Two proposed lower bounds for three attracting masses, 7, 9 and 9

In the 3D continuum (ħ = 1), three particles with masses 7, 9 and 9 have
H = p₁²/14 + p₂²/18 + p₃²/18 − 1/r₁₂ − 2/r₁₃ − 1/r₂₃.
E is the bottom of the spectrum at zero total momentum, with no exchange symmetry imposed.
Test these claims.
(a) The local energy of exp(−63r₁₂/16 − 63r₁₃/8 − 9r₂₃/2) is −387/32 − (567/128)·cos θ₁ − (63/32)·cos θ₂ − (63/16)·cos θ₃, with θᵢ the angle at i. A triangle's cosines sum to at most 3/2, at 60°, so E ≥ −387/32 − (567/128 + 63/32 + 63/16)/2.
(b) The local energy of exp(−63r₁₂/32 − 63r₁₃/16 − 9r₂₃/4) is at least its value for a large triangle, where the 1/r terms vanish and no cosine exceeds 1: E ≥ (−63/32 − 63/8 − 9/4 − 567/128 − 63/32 − 63/16)/4.

Final and intermediate bounds are rounded outwards (lower ones down, upper ones up) unless marked otherwise, with their coefficients rounded in the safe direction. The gap comes from the printed bounds.

1. A trial state. Any state's mean energy bounds E from above. Put r₁₂ = x + y, r₁₃ = x + z, r₂₃ = y + z, with volume r₁₂r₁₃r₂₃ dx dy dz. For the weight exp(−αx − βy − γz), let Π = αβγ. In units of 1/Π³, the overlap (the integral of 1) is 2(α + β + γ)(αβ + αγ + βγ) − 4Π, and the integral of 1/r₁₂ is 2α²β² + (α + β + γ)Π. By parts, ψ = e^(−F) has ⟨p²⟩ = ⟨∇²F⟩/2. Take ψ = exp(−3r₁₂/2 − 3r₁₃ − 2r₂₃).
ψ² has (α, β, γ) = (9, 7, 10), Π = 630 and overlap 2·26·223 − 4·630 = 9076. 1/r₁₂ gives 2·63² + 16380 = 24318, 1/r₁₃ gives 2·90² + 16380 = 32580 and 1/r₂₃ gives 2·70² + 16380 = 26180.
Then p₁² gives (3/2)·24318 + 3·32580 = 134217, p₂² gives (3/2)·24318 + 2·26180 = 88837 and p₃² gives 3·32580 + 2·26180 = 150100. The kinetic energy is (1/14)·134217 + (1/18)·88837 + (1/18)·150100 = 1440256/63 and the net attraction is 24318 + 2·32580 + 26180 = 115658.
Multiplying the exponents by λ gives ⟨H⟩ ≤ 2.5189λ² − 12.743λ. At λ ≈ 2.529, E ≤ −12.743²/(4·2.5189) ≤ −16.11.

2. A bound that holds. Each of these momenta is conjugate to its pair's separation, and is squared using p₁ + p₂ + p₃ = 0:
k₁₂ = 0.4p₁ − 0.6p₂, k₁₂² = 0.4p₁² + 0.6p₂² − 0.24p₃²
k₁₃ = 0.54p₁ − 0.46p₃, k₁₃² = 0.54p₁² − 0.2484p₂² + 0.46p₃²
k₂₃ = 2p₂/3 − p₃/3, k₂₃² = −2p₁²/9 + 2p₂²/3 + p₃²/3
The kinetic energy is at least 0.0666k₁₂² + 0.109k₁₃² + 0.064k₂₃², term by term:
p₁²: 0.4·0.0666 + 0.54·0.109 − (2/9)·0.064 ≤ 1/14
p₂²: 0.6·0.0666 − 0.2484·0.109 + (2/3)·0.064 ≤ 1/18
p₃²: −0.24·0.0666 + 0.46·0.109 + (1/3)·0.064 ≤ 1/18
As ak² − g/r ≥ −g²/(4a), E ≥ −(1/0.0666 + 4/0.109 + 1/0.064)/4 ≥ −16.84.

3. The claims.
(a) comes to −17.26 (rounded up). That's true, as E ≥ −16.84, but the argument fails. With unequal weights the equilateral triangle isn't the worst: the cosine terms reach 567/128 + 63/16 − 63/32 ≈ 6.398, not 5.168.
(b) comes to −5.61 (rounded down), and is false: the trial state lies at least 10.5 below it. Those exponents are half the cusp values, so −1/(2r₁₂) − 1/r₁₃ − 1/(2r₂₃) is left over and the local energy has no lower bound.

Result: −16.84 ≤ E ≤ −16.11. The gap is 4.5% of the trial state's total binding, 16.11.